Testing a local energy checked on a grid for a sextic potential in three dimensions

(a) A particle in three dimensions has H = −∇² + V with V = r⁶/4 + 2r⁴ + r²/4 (ħ²/2m = 1). E₀ is its lowest energy with angular momentum ℓ = 1. Writing ψ = rYf(r), with Y a spherical harmonic, makes f a radial function in 5 dimensions, with ∇²f = f″ + 4f′/r and weight r⁴. Let C be the least value of Hξ/ξ at r = 1, 2 and 3, where ξ > 0 stands for f and has −ξ′/ξ = r³/2 + 3r/2. Prove or refute the claim E₀ ≥ C.
(b) As in (a), with V = r⁶/4 + 2r⁴ + r² and −ξ′/ξ = r³/2 + 2r.
(c) As in (a), with V = r⁶/4 + 2r⁴ + 9r² and −ξ′/ξ = 3r.

Bounds are rounded outwards (lower ones down, upper ones up). Gaps and percentages come from the rounded numbers as printed.

(a) The local energy is r⁶/4 + 2r⁴ + r²/4 + (7r²/2 + 15/2) − (r⁶/4 + 3r⁴/2 + 9r²/4) = r⁴/2 + 3r²/2 + 15/2, with the values
  r = 1: 1/2 + 3/2 + 15/2 = 19/2
  r = 2: 8 + 6 + 15/2 = 43/2
  r = 3: 81/2 + 27/2 + 15/2 = 123/2
so C = 19/2 = 9.5. But as r → 0 it tends to 15/2, which is lower, so Barta's inequality with ξ does not give C.

For real W(r), integrating ‖f′ + Wf‖² by parts gives H = A†A + U, with A = d/dr + W and U = V + div W − W², where div W = W′ + 4W/r (it is enough to treat f that vanish near r = 0). As A†A ≥ 0, E₀ ≥ inf U, and a number lies under U if the difference can be written with no negative term. With W = br³ + ar, U = (1/4 − b²)r⁶ + (2 − 2ab)r⁴ + (−a² + 7b + 1/4)r² + 5a, and inf U is largest near a = 1.96 and b = 0.500. For W = r³/2 + 39r/20,
  div W = 7r²/2 + 39/4 and W² = r⁶/4 + 39r⁴/20 + 1521r²/400
  U = r⁴/20 − 21r²/400 + 39/4
  U − 2433/250 = r⁴/20 − 21r²/400 + 9/500 = (1/20)(r² − 3/5)² + 3r²/400 ≥ 0
so E₀ ≥ 2433/250 = 9.732. That exceeds C, so the claim is true here.

Upper bound. The mean energy of any trial state is at least E₀. The state f = e^(−ar²/2) has ⟨rⁿ⁺²⟩/⟨rⁿ⟩ = (n + 5)/(2a), and kinetic energy 5a/2. So ⟨H⟩ = 5a/2 + 315/(32a³) + 35/(2a²) + 5/(8a), which has a minimum near a = 2.67, and a = 5/2 gives E₀ ≤ 25/4 + 63/100 + 14/5 + 1/4 = 993/100 = 9.93.

A more flexible state does better. Take f = (1 + r²)φ with φ = e^(−7r²/4), so that f′/φ = −7r³/2 − 3r/2. Averaging over the normalized φ², ⟨rⁿ⁺²⟩/⟨rⁿ⟩ = (n + 5)/7, so ⟨r²⟩ = 5/7, ⟨r⁴⟩ = 5/7, ⟨r⁶⟩ = 45/49, ⟨r⁸⟩ = 495/343 and ⟨r¹⁰⟩ = 6435/2401. Then
  norm = ⟨r⁴ + 2r² + 1⟩ = 5/7 + 10/7 + 1 = 22/7
  kinetic = ⟨49r⁶/4 + 21r⁴/2 + 9r²/4⟩ = 45/4 + 15/2 + 45/28 = 285/14
  potential = ⟨r¹⁰/4 + 5r⁸/2 + 9r⁶/2 + 5r⁴/2 + r²/4⟩ = 6435/9604 + 2475/686 + 405/98 + 25/14 + 5/28 = 24910/2401
and E₀ ≤ (285/14 + 24910/2401)/(22/7) < 9.779.

So 9.732 ≤ E₀ ≤ 9.779, a gap of 0.48% of the height above the bottom of the well. Numerically (uncertified) E₀ ≈ 9.7610. On the same scale the lower bound misses it by 0.30%, and the upper bounds 9.930 and 9.779 by 1.7% and 0.18%. C = 9.5 lies below the numerical E₀ by 2.7% of that scale.

(b) The local energy is r⁶/4 + 2r⁴ + r² + (7r²/2 + 10) − (r⁶/4 + 2r⁴ + 4r²) = r²/2 + 10, with the values
  r = 1: 1/2 + 10 = 21/2
  r = 2: 2 + 10 = 12
  r = 3: 9/2 + 10 = 29/2
so C = 21/2 = 10.5. But as r → 0 it tends to 10, which is lower, so Barta's inequality with ξ does not give C.

Take f = (1 + 5r²/4)φ with φ = e^(−15r²/8), so that f′/φ = −75r³/16 − 5r/4. Averaging over the normalized φ², ⟨rⁿ⁺²⟩/⟨rⁿ⟩ = 2(n + 5)/15, so ⟨r²⟩ = 2/3, ⟨r⁴⟩ = 28/45, ⟨r⁶⟩ = 56/75, ⟨r⁸⟩ = 1232/1125 and ⟨r¹⁰⟩ = 32032/16875. Then
  norm = ⟨25r⁴/16 + 5r²/2 + 1⟩ = 35/36 + 5/3 + 1 = 131/36
  kinetic = ⟨5625r⁶/256 + 375r⁴/32 + 25r²/16⟩ = 525/32 + 175/24 + 25/24 = 2375/96
  potential = ⟨25r¹⁰/64 + 15r⁸/4 + 109r⁶/16 + 9r⁴/2 + r²⟩ = 1001/1350 + 308/75 + 763/150 + 14/5 + 2/3 = 9046/675
and E₀ ≤ (2375/96 + 9046/675)/(131/36) < 10.482. That is less than C, so the claim is false.

A valid lower bound. With W = ar, U = r⁶/4 + 2r⁴ + (1 − a²)r² + 5a, and inf U is largest near a = 2.43. For W = 5r/2,
  div W = 25/2 and W² = 25r²/4
  U = r⁶/4 + 2r⁴ − 21r²/4 + 25/2
  U − 379/40 = r⁶/4 + 2r⁴ − 21r²/4 + 121/40 = (1/4)r²(r² − 1)² + (5/2)(r² − 11/10)² ≥ 0
so E₀ ≥ 379/40 = 9.475.

So 9.475 ≤ E₀ ≤ 10.482, a gap of 9.6% of the height above the bottom of the well. Numerically (uncertified) E₀ ≈ 10.4694. On the same scale the lower bound misses it by 9.5%, and the upper by 0.12%. C = 10.5 lies above the numerical E₀ by 0.29% of that scale.

(c) The local energy is r⁶/4 + 2r⁴ + 9r² + 15 − 9r² = r⁶/4 + 2r⁴ + 15, with the values
  r = 1: 1/4 + 2 + 15 = 69/4
  r = 2: 16 + 32 + 15 = 63
  r = 3: 729/4 + 162 + 15 = 1437/4
so C = 69/4 = 17.25. But as r → 0 it tends to 15, which is lower, so Barta's inequality with ξ does not give C.

The state f = e^(−ar²/2) has ⟨rⁿ⁺²⟩/⟨rⁿ⟩ = (n + 5)/(2a), and kinetic energy 5a/2. So ⟨H⟩ = 5a/2 + 315/(32a³) + 35/(2a²) + 45/(2a), which has a minimum near a = 3.70, and a = 4 gives E₀ ≤ 10 + 315/2048 + 35/32 + 45/8 = 34555/2048 < 16.88. That is less than C, so the claim is false.

A valid lower bound. With W = ar, U = r⁶/4 + 2r⁴ + (9 − a²)r² + 5a, and inf U is largest near a = 3.50. For W = 7r/2,
  div W = 35/2 and W² = 49r²/4
  U = r⁶/4 + 2r⁴ − 13r²/4 + 35/2
  U − 65/4 = r⁶/4 + 2r⁴ − 13r²/4 + 5/4 = (r² − 3/4)²(r²/4 + 141/64) + (11/64)(r² − 1/4)² ≥ 0
so E₀ ≥ 65/4 = 16.25.

So 16.25 ≤ E₀ ≤ 16.88, a gap of 3.8% of the height above the bottom of the well. Numerically (uncertified) E₀ ≈ 16.781. On the same scale the lower bound misses it by 3.2%, and the upper by 0.59%. C = 17.25 lies above the numerical E₀ by 2.8% of that scale.